Ground-state conditions that use the Hamiltonian: 6 electrons in 7 orbitals of [H₂B···H···CN]⁺ with H1 1.39 Å from B and 1.29 Å from C

The reacting complex [H₂B···H···CN]⁺, with H1 1.39 Å from B and 1.29 Å from C, in a straight line. It lies in the yz plane. Bond lengths in Å: C–N 1.14. We keep 6 electrons in 7 delocalized RHF/cc-pVDZ orbitals, named by their main parts, and freeze the other 14. Filled in the mean field: 1 = σ(B–H1–C), 2 = πx(C–N), 3 = πy(C–N). Empty: 4 = sp(B) + σ*(H1–C), 5 = πx*(C–N), 6 = πy*(C–N), 7 = sp(B) − σ*(H1–C).

H = Σ h_pq E_pq + ½ Σ (pq|rs)(E_pq E_rs − δ_qr E_ps), where E_pq = a_p†a_q + b_p†b_q, and a and b annihilate up and down electrons. Our bounds are for this finite model, defined by these rounded integrals, with h_pq = h_qp, (pq|rs) = (qp|rs) = (rs|pq) and all others zero. Repulsion integrals under 10 were replaced by their mean field. All energies are in millihartree.
h11 = −2966, h22 = −2887, h33 = −2888, h44 = −2127, h55 = −2529, h66 = −2529, h77 = −1861, h14 = 388, h17 = −82, h25 = −99, h36 = −100, h47 = 555
(11|11) = 615, (11|22) = 334, (11|33) = 333, (11|44) = 443, (11|55) = 354, (11|66) = 355, (11|77) = 578, (22|22) = 537, (22|33) = 494, (22|44) = 277, (22|55) = 536, (22|66) = 497, (22|77) = 310, (33|33) = 538, (33|44) = 276, (33|55) = 498, (33|66) = 537, (33|77) = 309, (44|44) = 446, (44|55) = 290, (44|66) = 291, (44|77) = 455, (55|55) = 564, (55|66) = 520, (55|77) = 326, (66|66) = 564, (66|77) = 327, (77|77) = 593
(12|12) = 14, (13|13) = 14, (14|14) = 107, (15|15) = 23, (16|16) = 23, (17|17) = 124, (23|23) = 22, (25|25) = 157, (26|26) = 15, (35|35) = 15, (36|36) = 157, (45|45) = 15, (46|46) = 15, (47|47) = 112, (56|56) = 22, (57|57) = 14, (67|67) = 14
(11|14) = −53, (11|17) = −82, (11|25) = 97, (11|36) = 97, (11|47) = −99, (22|14) = −89, (22|17) = 41, (22|25) = −27, (22|36) = −24, (22|47) = −102, (33|14) = −89, (33|17) = 41, (33|25) = −25, (33|36) = −28, (33|47) = −102, (44|25) = 66, (44|36) = 67, (55|14) = −97, (55|17) = 44, (55|25) = −38, (55|36) = −34, (55|47) = −110, (66|14) = −98, (66|17) = 44, (66|25) = −33, (66|36) = −37, (66|47) = −111, (77|14) = −13, (77|17) = −94, (77|25) = 86, (77|36) = 86, (77|47) = −62
(12|15) = 17, (12|24) = −10, (12|45) = −13, (12|57) = 12, (13|16) = 17, (13|34) = −10, (13|46) = −13, (13|67) = 12, (14|17) = −50, (14|25) = −37, (14|36) = −37, (14|47) = 88, (15|24) = −12, (15|27) = 12, (15|45) = −17, (15|57) = 16, (16|34) = −12, (16|37) = 12, (16|46) = −17, (16|67) = 16, (17|25) = 17, (17|36) = 17, (23|56) = 20, (24|45) = 10, (24|57) = −10, (25|36) = 126, (25|47) = −37, (26|35) = 15, (27|45) = −10, (27|57) = 10, (34|46) = 10, (34|67) = −10, (36|47) = −37, (37|46) = −10, (37|67) = 10, (45|57) = −14, (46|67) = −14

We want to raise a lower bound on the energy E of the lowest singlet by using that it is an eigenstate, and not just any state. The variational 2-RDM (two-electron reduced density matrix) lower bound, or bootstrap, is a semidefinite program. Its unknowns are the one- and two-body moments (expectation values), and it minimizes ⟨H⟩ under conditions that the true state meets. The moments that it finds, the minimizer, need not be those of any state. They can be taken real, and averaged over spin rotations and the changes of orbitals' signs that leave H unchanged. They obey the sum rules ⟨N⟩ = 6, ⟨E_pq N⟩ = 6⟨E_pq⟩ and ⟨S²⟩ = 0, with ⟨b_p†a_q S₊⟩ = 0 since S₊ = Σ a_p†b_p annihilates a singlet. The usual conditions are ⟨O†O⟩ ≥ 0 for every O that removes two electrons (the P condition), adds two (Q) or moves one (G), and each splits into a singlet and a triplet block by the spin of O. We first tried the removal, attachment and spin-flip conditions below on top of P, Q and G, with thresholds just under the exact ones, but together they closed under 1% of the gap. So, to give them more to do, we start with P alone. At each step we try further conditions, going on to larger ones, up to a limit, if none gains much. We shortlist them by their results, and from that list keep the cheapest that gains at least three quarters as much as the best.

For orbital 1, say, α1 = a1†a1, β1 = b1†b1, α1′ = 1 − α1, n1 = E11, m1 = 2 − n1, S1 is its spin, and z1, s1 and d1 project on zero, single and double occupation. A configuration lists the number of electrons in each orbital. The upper bound comes from a trial state, here the lowest singlet eigenvector, at −11358.961. Its main configurations, with their weights rounded down, are 2220000 91.4%, 2110110 2.2%, 2020200 1.8%, 2200020 1.8%, 0222000 0.91%, 0221001 0.32%. Numbers are computed in floating point unless they are called proved. Proved bounds are rounded outwards. Unproved energies and gains can be off by 1 in their last digit, as we round them so that they add up. Working uses the printed numbers, an expectation value given without working uses the unrounded moments, and a 0 may be a small number rounded.

If O takes the state into sectors whose energies are all at least E + Δ, then ⟨O†[H, O]⟩ ≥ Δ⟨O†O⟩. With O a combination of single annihilators (removal) or creators (attachment), this is a matrix condition on the two-body moments, as in the extended Koopmans theorem. For spin flips, O is a combination of the a_p†b_q, and we add the same inequality for O†, which cancels the three-body terms.

We need proved thresholds Δ. The trial state proves E ≤ −11358.961, and P, Q and G prove these bounds on the neighbouring sectors, all rounded outwards.
Removing an electron gives a doublet, at least −10642.534. So removal energies are at least −10642.534 − (−11358.961) ≥ 716.
Adding an electron gives a doublet, at least −11631.606. So attachment energies are at least −11631.606 − (−11358.961) ≥ −273.
Flipping a spin gives a triplet, at least −11265.908. So spin-flip energies are at least −11265.908 − (−11358.961) ≥ 93.

Step 1. P alone gives −13273.344, which leaves a gap of 1914.383. We show a few of the moments, rounded, in units of 10⁻³. We mostly pick ones that differ a lot from the trial state's, or that a test below depends on.
moment | meaning | trial state | minimizer
m1 | holes in σ(B–H1–C) | 40 | −946
m2 | holes in πx(C–N) | 69 | 2000
z1 | σ(B–H1–C) empty | 17 | −1946
z2 | πx(C–N) empty | 21 | 1000
S1·S3 | spin correlation of σ(B–H1–C) and πy(C–N) | −2 | −1708
E63 | an electron from πy(C–N) to πy*(C–N) | −2 | −1258
E41n6 | an electron from σ(B–H1–C) to orbital 4, times electrons in πy*(C–N) | 0 | −710
Against the trial state, the minimizer changes the terms of H that move no electrons by −1097.96. Among the others, it saves most on moving an electron from πy(C–N) to πy*(C–N) (−918.95).

The largest Δ at which each condition holds in the trial state is 763 for removal, −233 for attachment and 224 for spin flips, and in the minimizer 1254, −415 and −5. That leaves out the eigenvectors of the right-hand side's matrix with eigenvalues under 0.0001.

At each step we search separately for broken removal, attachment and spin-flip inequalities, and reserve up to two numbered tests for them in this step, and up to one in each later step, even if other kinds of test promise more. To find the other numbered tests, we scan thousands of simple inequalities at the minimizer, and pick a few that it breaks, favouring short ones with a large estimated gain.

(1) This tests the energy of flipping a spin in σ(B–H1–C), with O = a1†b1. We write out the commutator's largest terms, with the moments as plain numbers, and add the others last.
⟨[O†, [H, O]]⟩ = ⟨(68/3) E63m1 + 98 E41n6 + (112/3) S1·S3 − 89 E41m2 + 37 E41E63 + (184/3) S1·S6 − 89 E41m3 + …⟩ = (68/3)(3.6584) + 98(−0.71) + (112/3)(−1.7075) − 89(−0.6935) + 37(1.3091) + (184/3)(−0.5023) − 89(0.3303) + 41.59 ≈ 41.14
⟨O†O + OO†⟩ = ⟨m1 − 2 z1⟩ = 2.9464
With Δ = 93, ⟨[O†, [H, O]]⟩ − Δ⟨O†O + OO†⟩ = 41.14 − 93(2.9464) ≈ −232.88, which is impossible. The trial state gives 5.47.

(2) This tests the energy of adding an electron to πx(C–N) and πx*(C–N), with O = 2 a2† + a5†.
⟨O†[H, O]⟩ = ⟨−1889.5 m2 − 2094 z2 − 742.5 m1m2 + 946 m2n6 − 941 m2m3 + 401 E63 − 519.5 m1 + …⟩ = −1889.5(2) − 2094(1) − 742.5(−1.8927) + 946(1.3997) − 941(−0.6003) + 401(−1.2577) − 519.5(−0.9464) + 557.04 ≈ −2034.31
⟨O†O⟩ = ⟨1 + 2 m2 − ½ n5 − 2 E52⟩ = 5
With Δ = −273, ⟨O†[H, O]⟩ − Δ⟨O†O⟩ = −2034.31 + 273(5) = −669.31, which is impossible. The trial state gives 467.62. Mixing in 669.31/1136.93 ≈ 59% of the trial state would repair it, so alone it can close at most that much of the gap.

(3) X = n4 − m1, the electrons in σ(B–H1–C) and orbital 4 less 2, takes integer values, so X² ≥ X.
⟨X⟩ = ⟨n4 − m1⟩ = 49 − (−946) = 995
⟨X²⟩ = ⟨m1 + n4 + 2 z1 + 2 d4 − 2 m1n4⟩ = −946 + 49 + 2(−1946) + 2(0) − 2(97) = −4983
⟨½X(X − 1)⟩ = ½(−4983) − ½(995) = −2989, which is impossible. The trial state gives 15.2.

Erdahl's T2 condition is ⟨O†O + OO†⟩ ≥ 0 for any sum O of products of a creator followed by two annihilators. The three-body terms cancel. Three sets in braces give the orbitals for each of O's three factors. We can ask that a few orbitals have a positive reduced density matrix, with only the electron numbers and spins that the other orbitals can complete. Its higher moments are new unknowns, shared with any other condition on those orbitals.
A condition's cost is its number of Lagrange multipliers: one for an equation or inequality, and r(r + 1)/2 for each spin block with r rows, which makes 3724 for P, Q and G. Its least eigenvalue is that of its matrix at the current minimizer, in the moments' units, with a row for each distinct product of operators. Its gain is the rise in the bound when we add it and solve again. A density matrix has a row for each allowed state. Higher moments are chosen to make the least eigenvalue as large as possible, even where kept conditions share them.
To search for good orbitals for a type of condition, we estimate the gains of many choices, solve with up to three of the most promising, and list the best. Other candidates may just take the orbitals of a numbered test. In all we solve with 14 conditions, and list 12.
condition | cost | least eigenvalue | gain
(1) alone | 1 | – | 303.520
(2) alone | 1 | – | 2.305
(3) for every choice of orbitals | 21 | – | 1128.352
removal energies ≥ 716 | 28 | – | 0.000
attachment energies ≥ −273 | 28 | – | 2.631
T2 on {1}†{2,5}{3,6} | 46 | −2946 | 1327.966
density matrix of {1,4,7} | 105 | −125 | 1243.469
triplet Q | 231 | −500 | 1058.235
singlet Q | 406 | −1991 | 1439.414
spin-flip energies ≥ 93 | 1225 | – | 1263.224
singlet G | 1225 | −5981 | 1882.215
triplet G | 1225 | −2991 | 1476.960
We keep singlet Q, and the gap falls to 474.969.

Step 2.
moment | meaning | trial state | minimizer
m2 | holes in πx(C–N) | 69 | 333
m3 | holes in πy(C–N) | 69 | 306
E51E12 | electrons from σ(B–H1–C) to πx*(C–N) and from πx(C–N) to σ(B–H1–C) | 0 | 489
E52E63 | electrons from πx(C–N) to πx*(C–N) and from πy(C–N) to πy*(C–N) | −288 | −1143
E53E32 | electrons from πy(C–N) to πx*(C–N) and from πx(C–N) to πy(C–N) | 1 | −656
With K = n4 + n5 + n6 + n7 electrons excited, ⟨K(K − 1)⟩/⟨K⟩ would be 1 for double excitations alone. It is 1.16 in the trial state and 3.70 in the minimizer, whose excitations come in larger bunches.

(4) This tests the energy of flipping a spin in orbitals 1, 4 and 7, with O = a1†b1 + a4†b4 + a7†b7.
⟨[O†, [H, O]]⟩ = ⟨−(136/3) E51E12 − (136/3) E61E13 + 32 E51E42 + 32 E61E43 + 16 E41E52 + 16 E41E63 + (68/3) E52m1 + …⟩ = −(136/3)(0.4889) − (136/3)(0.4841) + 32(−0.6043) + 32(−0.5617) + 16(1.0676) + 16(1.0234) + (68/3)(0.479) + 22.75 ≈ −14.36
⟨O†O + OO†⟩ = ⟨m1 + n4 + n7 − 2 z1 − 2 d4 − 2 d7 + (8/3) S1·S4 + (8/3) S1·S7 + (8/3) S4·S7⟩ = 0.0699
With Δ = 93, ⟨[O†, [H, O]]⟩ − Δ⟨O†O + OO†⟩ = −14.36 − 93(0.0699) ≈ −20.86, which is impossible. The trial state gives 7.87. So alone it can close at most 20.86/28.73 ≈ 73% of the gap.

(5) This tests the amplitude for moving an electron from πx(C–N) to πx*(C–N) with the Q operators u = b2†b3†, v = b2†b6† and w = b3†b5†.
⟨u†u⟩ = ⟨β2′β3′⟩ = ⟨¼ m2m3 + ⅓ S2·S3⟩ = ¼(357) + ⅓(−34) ≈ 78
⟨v†v⟩ = ⟨β2′β6′⟩ = ⟨½ m2 − ¼ m2n6 + ⅓ S2·S6⟩ = ½(333) − ¼(454) + ⅓(16) ≈ 58
⟨w†w⟩ = ⟨β3′β5′⟩ = ⟨½ m3 − ¼ m3n5 + ⅓ S3·S5⟩ = ½(306) − ¼(470) + ⅓(13) ≈ 40
⟨u†v⟩ = ⟨−b6†b3β2′⟩ = ⟨−⅙ E63m2 − ⅙ E62E23⟩ = −⅙(−604) − ⅙(−646) ≈ 208
⟨u†w⟩ = ⟨b5†b2β3′⟩ = ⟨⅙ E52m3 + ⅙ E53E32⟩ = ⅙(−599) + ⅙(−656) ≈ −209
⟨v†w⟩ = ⟨b2†b6†b5b3⟩ = ⟨⅙ E23E65 − ⅙ E63E25⟩ = ⅙(−76) − ⅙(95) = −28.5
For O = u − v + w, ⟨O†O⟩ = 78 + 58 + 40 − 2(208) + 2(−209) − 2(−28.5) = −601, which is impossible. The trial state gives 113. So alone it can close at most 601/714 ≈ 84% of the gap.

The stability condition is ⟨[O†, [H, O]]⟩ ≥ 0 for every combination O of the E_pq, which keeps N and S and so can't lower the energy.
We solve with 14 conditions, and list 11.
condition | cost | least eigenvalue | gain
(4) alone | 1 | – | 13.827
(5) alone | 1 | – | 41.376
removal energies ≥ 716 | 28 | – | 0.000
attachment energies ≥ −273 | 28 | – | 0.133
density matrix of {2,3,5} | 105 | −27 | 46.753
T2 on {1,4}†{2,5}{3,6} | 172 | −733 | 195.897
triplet Q | 231 | −259 | 107.406
spin-flip energies ≥ 93 | 1225 | – | 58.748
stability condition | 1225 | – | 0.000
triplet G | 1225 | −171 | 111.792
singlet G | 1225 | −1108 | 450.547
The last addition has cut the gain of spin-flip energies ≥ 93 from 1263.224 to 58.748. We keep singlet G, and the gap falls to 24.422.

Step 3.
moment | meaning | trial state | minimizer
z1 | σ(B–H1–C) empty | 17 | 37
m1m2 | holes in σ(B–H1–C) times holes in πx(C–N) | 6 | 100
m1m3 | holes in σ(B–H1–C) times holes in πy(C–N) | 6 | 99
E41² | a pair from σ(B–H1–C) to orbital 4 | −196 | −296
E62E53 | electrons from πx(C–N) to πy*(C–N) and from πy(C–N) to πx*(C–N) | 48 | −24
⟨K(K − 1)⟩/⟨K⟩ is 3.09, against 1.16 in the trial state.

(6) This tests the energy of flipping a spin in σ(B–H1–C), πx(C–N) and πy(C–N), with O = 3 a1†b1 + 2 a2†b2 + 2 a3†b3.
⟨[O†, [H, O]]⟩ = ⟨−592 E52E63 − 1344 E63E25 − 672 E23E65 − 188 E51E42 − 188 E61E43 + 1200 E71E14 − 600 E74m1 + …⟩ = −592(−0.2859) − 1344(0.0963) − 672(−0.0755) − 188(0.2049) − 188(0.2019) + 1200(−0.0266) − 600(−0.0507) + (−60.35) ≈ −47.77
⟨O†O + OO†⟩ = ⟨9 m1 + 4 m2 + 4 m3 − 18 z1 − 8 z2 − 8 z3 + 16 S1·S2 + 16 S1·S3 + (32/3) S2·S3⟩ = −0.0909
With Δ = 93, ⟨[O†, [H, O]]⟩ − Δ⟨O†O + OO†⟩ = −47.77 − 93(−0.0909) ≈ −39.32, which is impossible. The trial state gives 87.58. So alone it can close at most 39.32/126.9 ≈ 31% of the gap.

(7) W = 3 S1·S3 + 2 S1·S2 vanishes unless σ(B–H1–C) has an unpaired electron. If only orbital 3 has one too, W ≥ −9/4, and if only 2 has, W ≥ −3/2. If both have, W is 5/4 in the quartet and −5/4 ± ½√7 in the doublets. So, rounding down, W ≥ −(21/8) s1.
⟨(21/8) s1 + 3 S1·S3 + 2 S1·S2⟩ = (21/8)(−12) + 3(1) + 2(0) = −28.5, which is impossible. The trial state gives 5.8.

We solve with 14 conditions, and list 10.
condition | cost | least eigenvalue | gain
(6) alone | 1 | – | 0.408
attachment energies ≥ −273 | 28 | – | 0.000
removal energies ≥ 716 | 28 | – | 0.000
T2 on {1}†{2,5}{1,4,7} | 99 | −25 | 4.590
density matrix of {1,2,5} | 105 | −1.8 | 3.966
density matrix of {1,2,3} | 105 | −0.79 | 3.433
(7) for every choice of orbitals | 210 | – | 2.730
triplet Q | 231 | −2.9 | 0.376
spin-flip energies ≥ 93 | 1225 | – | 1.011
triplet G | 1225 | −72 | 14.067
We keep triplet G, and the gap falls to 10.355.

Step 4. The unit is now 10⁻⁴.
moment | meaning | trial state | minimizer
n4 | electrons in orbital 4 | 287 | 457
m1m2 | holes in σ(B–H1–C) times holes in πx(C–N) | 63 | 247
m1n4 | holes in σ(B–H1–C) times electrons in orbital 4 | 519 | 750
m1n7 | holes in σ(B–H1–C) times electrons in orbital 7 | 215 | 282
E52E63 | electrons from πx(C–N) to πx*(C–N) and from πy(C–N) to πy*(C–N) | −2877 | −3235
Against the trial state, the minimizer changes the terms of H that move no electrons by +16.62. Among the others, it saves most on moving two electrons from πx(C–N) and πy(C–N) to πx*(C–N) and πy*(C–N) (−8.72), then a pair from πx(C–N) to πx*(C–N) (−3.38), then a pair from σ(B–H1–C) to orbital 4 (−3.32).
⟨K(K − 1)⟩/⟨K⟩ is 1.52, against 1.16 in the trial state.

(8) An odd number of electrons in orbitals 1, 4 and 7 leaves a net spin. With Y = m1 − n4 − n7 + 1 and T = S1 − S4 − S7, Y + 2Tz is odd, so its square is at least 1, and averaging over rotations gives 3Y² + 4T² ≥ 3.
⟨Y²⟩ = ⟨1 + 3 m1 − n4 − n7 + 2 z1 + 2 d4 + 2 d7 − 2 m1n4 − 2 m1n7 + 2 n4n7⟩ = 10000 + 3(475) − 457 − 145 + 2(232) + 2(174) + 2(45) − 2(750) − 2(282) + 2(67) = 9795
⟨T²⟩ = ⟨¾ s1 + ¾ s4 + ¾ s7 − 2 S1·S4 − 2 S1·S7 + 2 S4·S7⟩ = ¾(10) + ¾(110) + ¾(55) − 2(−6) − 2(−1) + 2(−44) ≈ 57
⟨3Y² + 4T² − 3⟩ = 3(9795) + 4(57) − 30000 = −387, which is impossible. The trial state gives 477. So alone it can close at most 387/864 ≈ 45% of the gap.

T1 is like T2, but for products of three annihilators. Braces limit O to some orbitals. Doublet or quartet limits O to that spin.
We solve with 25 conditions, and list 12. From a long list like this one we also drop some at random, but never the best of all.
condition | cost | least eigenvalue | gain
(8) alone | 1 | – | 0.281
removal energies ≥ 716 | 28 | – | 0.000
attachment energies ≥ −273 | 28 | – | 0.000
density matrix of {1,4,7} | 105 | −1.3 | 0.952
triplet Q | 231 | −1.1 | 0.001
T2 on {1,2,3}†{1}{4,5,6,7} | 378 | −55 | 2.393
T1 on {1,3,4,6,7} | 875 | −51 | 1.963
density matrix of {1,3,4,6} | 902 | −1.5 | 1.859
spin-flip energies ≥ 93 | 1225 | – | 0.000
T1 on {1,3,4,5,6,7} | 2695 | −51 | 2.549
quartet T2 on {1,2,3,5,6}†{1,3,4,5,6}{2,3,4,5,6} | 2850 | −56 | 2.771
all of T1 | 6958 | −64 | 6.092
We keep all of T1, and the gap falls to 4.263.

Step 5.
moment | meaning | trial state | minimizer
m2 | holes in πx(C–N) | 694 | 774
m3 | holes in πy(C–N) | 689 | 768
m1n4 | holes in σ(B–H1–C) times electrons in orbital 4 | 519 | 583
m1n7 | holes in σ(B–H1–C) times electrons in orbital 7 | 215 | 237
E52E63 | electrons from πx(C–N) to πx*(C–N) and from πy(C–N) to πy*(C–N) | −2877 | −3144

(9) X = n4 + n7 − m1, the electrons in orbitals 1, 4 and 7 less 2, takes integer values, so X² ≥ X.
⟨X⟩ = ⟨n4 + n7 − m1⟩ = 345 + 124 − 413 = 56
⟨X²⟩ = ⟨m1 + n4 + n7 + 2 z1 + 2 d4 + 2 d7 − 2 m1n4 − 2 m1n7 + 2 n4n7⟩ = 413 + 345 + 124 + 2(181) + 2(121) + 2(42) − 2(583) − 2(237) + 2(39) = 8
⟨½X(X − 1)⟩ = ½(8) − ½(56) = −24, which is impossible. The trial state gives 5.1. So alone it can close at most 24/29.1 ≈ 82% of the gap.

T2′ extends T2 by letting each of its two squares add its own single annihilators, on any of the same orbitals, to O.
We solve with 14 conditions, and list 12.
condition | cost | least eigenvalue | gain
(9) alone | 1 | – | 0.188
attachment energies ≥ −273 | 28 | – | 0.000
removal energies ≥ 716 | 28 | – | 0.000
(9) for every choice of orbitals | 35 | – | 0.188
triplet Q | 231 | 2.2 | 0.000
density matrix of {1,2,3,6} | 902 | −0.23 | 0.210
spin-flip energies ≥ 93 | 1225 | – | 0.000
T2 on {1,2,3}†{1,2,3}{4,5,6} | 1863 | −17 | 0.303
quartet T2 on {1,2,3,5,6}†{1,3,4,5,6}{2,3,4,5,6} | 2850 | −15 | 0.382
T2′ on {1,3,4,6,7} | 10455 | −25 | 0.517
T2 on {1,2,3,5,6,7}†{1,5,6}{1,2,3,4,5,6} | 15831 | −17 | 1.054
T2′ on {1,2,3,5,6}†{1,2,3,5,6}{1,3,4,5,6} | 19503 | −31 | 1.546
We keep T2′ on {1,2,3,5,6}†{1,2,3,5,6}{1,3,4,5,6}, and the gap falls to 2.717.

How much does the threshold matter? The least spin-flip energy, from the sectors' lowest eigenvalues, is 190.8. We impose the spin-flip condition with several thresholds, valid or not.
Δ | bound at the start | with our other additions
−107 | −13273.344 | −11361.678
93 | −12010.120 | −11361.678
228 | −11714.898 | −11361.673
253 | −11665.620 | −11353.522
323 | over 100 above the trial state | over 100 above the trial state
From Δ = 253 on, a result lies above the trial state's −11358.961. So a threshold that is only guessed can give a false bound.

Our five additions cost 29317. Leaving out each addition in turn would lose 0.000, 7.019, 1.208, 2.019 and 1.546. So singlet Q could now be dropped. For comparison, P, Q and G leave 10.354 alone, or 0.920 with all of T2′.

For the conditions that we kept, the Lagrange multipliers write H as a constant plus terms with nonnegative expectation values (a sum-of-squares certificate, too long to print). Rounding them and the trial state, checking in exact arithmetic and rounding the result outwards proves −11361.679 ≤ E ≤ −11358.961.
Evaluating the certificate in the trial state shows where the remaining gap is, rounded so as to add up: 0.161 in P, 0.729 in singlet G, 0.138 in triplet G, 0.634 in all of T1 and 1.055 in T2′ on {1,2,3,5,6}†{1,2,3,5,6}{1,3,4,5,6}. The other condition has under 0.001.